Barta and Temple with polynomials for a linear potential in a ball

(a) A particle in the unit ball, with ψ = 0 on the boundary, has H = −∇² + V with V = −2r (ħ²/2m = 1). E₀ is its lowest energy. Enclose E₀.
(b) As in (a), with V = −12r.
(c) As in (a), with V = −30r.

Bounds are rounded outwards (lower ones down, upper ones up), the second level without V is rounded down, and energy variances are rounded up. Gaps and percentages come from the rounded numbers as printed.

(a) The ground state has no node, so work among radial states. Here ∇²ψ = ψ″ + 2ψ′/r, with weight r².

If ψ > 0 inside, Barta's inequality gives E₀ ≥ inf U, where U = Hψ/ψ.

For ψ = (1 − r)(1 + r/2) = 1 − r/2 − r²/2, Hψ = 1/r + 3 − 2r + r² + r³, and
  r(1 − r)(2 + r)(U − 20/3) = 2 − 22r/3 + 8r²/3 + 26r³/3 + 2r⁴ = (r − 1/3)²(2 + 10r + 2r²) + (64/9)(r − 1/2)² ≥ 0
so E₀ ≥ 20/3 > 6.6666.

For ψ = (1 − r)(1 + r − r²) = 1 − 2r² + r³, Hψ = 12 − 14r + 4r³ − 2r⁴, and
  (1 + r − r²)(U − 169/20) = 71/20 − 209r/20 + 129r²/20 + 2r³ = (r − 1/2)²(7/60 + 2r) + (25/3)(r − 13/20)² ≥ 0
so E₀ ≥ 169/20 = 8.45.

Without V the second level of this sector is 4π² > 39. As
  V + 2 = 2 − 2r = 2(1 − r) ≥ 0
H's second level is E₁ ≥ 39 − 2 = 37 = ρ. If E₁ ≥ ρ, then (H − E₀)(H − ρ) ≥ 0, so a state of mean energy η < ρ and variance σ² gives Temple's bounds η − σ²/(ρ − η) ≤ E₀ ≤ η.

For ψ = 1 − 2r² + r³, (H − 9)ψ = 3 − 14r + 18r² − 5r³ − 2r⁴. Averaging over the normalized measure, ⟨rⁿ⟩ = 3/(n + 3). Then
  ‖ψ‖² = ⟨1 − 4r² + 2r³ + 4r⁴ − 4r⁵ + r⁶⟩ = 1 − 12/5 + 1 + 12/7 − 3/2 + 1/3 = 31/210
  (ψ, (H − 9)ψ) = ⟨3 − 14r + 12r² + 26r³ − 52r⁴ + 28r⁵ − r⁶ − 2r⁷⟩ = 3 − 21/2 + 36/5 + 13 − 156/7 + 21/2 − 1/3 − 3/5 = −2/105
  ‖(H − 9)ψ‖² = ⟨9 − 84r + 304r² − 534r³ + 452r⁴ − 124r⁵ − 47r⁶ + 20r⁷ + 4r⁸⟩ = 9 − 63 + 912/5 − 267 + 1356/7 − 93/2 − 47/3 + 6 + 12/11 = 89/2310
so η = 9 + (−2/105)/(31/210) = 275/31 and σ² = (89/2310)/(31/210) − (4/31)² < 0.245. Thus E₀ ≥ 275/31 − 0.245/(37 − 275/31) > 8.8622.

So 8.8622 ≤ E₀ ≤ 8.8710, a gap of 0.089% of the kinetic energy (9.87). Numerically (uncertified) E₀ ≈ 8.86522. On the same scale the lower bounds 6.6666, 8.4500 and 8.8622 miss it by 22%, 4.2% and 0.031%, and the upper by 0.059%.

(b) For ψ = (1 − r)(1 + r) = 1 − r², Hψ = 6 − 12r + 12r³, and
  (1 − r)(1 + r)(U − 15/8) = 33/8 − 12r + 15r²/8 + 12r³ = (r − 1/2)²(21/2 + 12r) + (27/8)(r − 2/3)² ≥ 0
so E₀ ≥ 15/8 = 1.875.

As
  V + 12 = 12 − 12r = 12(1 − r) ≥ 0
H's second level is E₁ ≥ 39 − 12 = 27 = ρ.

For ψ = 1 + r/2 − 5r²/2 + r³, (H − 4)ψ = −1/r + 11 − 26r + 4r² + 26r³ − 12r⁴. Averaging over the normalized measure, ⟨rⁿ⟩ = 3/(n + 3). Then
  ‖ψ‖² = ⟨1 + r − 19r²/4 − r³/2 + 29r⁴/4 − 5r⁵ + r⁶⟩ = 1 + 3/4 − 57/20 − 1/4 + 87/28 − 15/8 + 1/3 = 181/840
  (ψ, (H − 4)ψ) = ⟨−1/r + 21/2 − 18r − 75r²/2 + 104r³ − 35r⁴ − 67r⁵ + 56r⁶ − 12r⁷⟩ = −3/2 + 21/2 − 27/2 − 45/2 + 52 − 15 − 201/8 + 56/3 − 18/5 = −7/120
  ‖(H − 4)ψ‖² = ⟨1/r² − 22/r + 173 − 580r + 712r² + 388r³ − 1600r⁴ + 832r⁵ + 580r⁶ − 624r⁷ + 144r⁸⟩ = 3 − 33 + 173 − 435 + 2136/5 + 194 − 4800/7 + 312 + 580/3 − 936/5 + 432/11 = 206/231
so η = 4 + (−7/120)/(181/840) = 675/181 and σ² = (206/231)/(181/840) − (49/181)² < 4.07. Thus E₀ ≥ 675/181 − 4.07/(27 − 675/181) > 3.554.

So 3.554 ≤ E₀ ≤ 3.730, a gap of 1.8% of the kinetic energy (10.0). Numerically (uncertified) E₀ ≈ 3.7121. On the same scale the lower bounds 1.875 and 3.554 miss it by 18% and 1.6%, and the upper by 0.18%.

(c) For ψ = (1 − r)(1 + r) = 1 − r², Hψ = 6 − 30r + 30r³, and
  (1 − r)(1 + r)(U + 28/3) = 46/3 − 30r − 28r²/3 + 30r³ = 30r(r − 2/3)² + (92/3)(r − 65/92)² + 7/276 ≥ 0
so E₀ ≥ −28/3 > −9.34.

As
  V + 30 = 30 − 30r = 30(1 − r) ≥ 0
H's second level is E₁ ≥ 39 − 30 = 9 = ρ.

For ψ = 1 + r − 3r² + r³, (H + 6)ψ = −2/r + 24 − 36r − 48r² + 96r³ − 30r⁴. Averaging over the normalized measure, ⟨rⁿ⟩ = 3/(n + 3). Then
  ‖ψ‖² = ⟨1 + 2r − 5r² − 4r³ + 11r⁴ − 6r⁵ + r⁶⟩ = 1 + 3/2 − 3 − 2 + 33/7 − 9/4 + 1/3 = 25/84
  (ψ, (H + 6)ψ) = ⟨−2/r + 22 − 6r − 158r² + 180r³ + 174r⁴ − 366r⁵ + 186r⁶ − 30r⁷⟩ = −3 + 22 − 9/2 − 474/5 + 90 + 522/7 − 549/4 + 62 − 9 = 3/140
  ‖(H + 6)ψ‖² = ⟨4/r² − 96/r + 720 − 1536r − 1392r² + 8184r³ − 6048r⁴ − 7056r⁵ + 12096r⁶ − 5760r⁷ + 900r⁸⟩ = 12 − 144 + 720 − 1152 − 4176/5 + 4092 − 2592 − 2646 + 4032 − 1728 + 2700/11 = 234/55
so η = −6 + (3/140)/(25/84) = −741/125 and σ² = (234/55)/(25/84) − (9/125)² < 14.3. Thus E₀ ≥ −741/125 − 14.3/(9 + 741/125) > −6.89.

So −6.89 ≤ E₀ ≤ −5.92, a gap of 9.0% of the kinetic energy (10.8). Numerically (uncertified) E₀ ≈ −6.101. On the same scale the lower bounds −9.34 and −6.89 miss it by 30% and 7.3%, and the upper by 1.7%.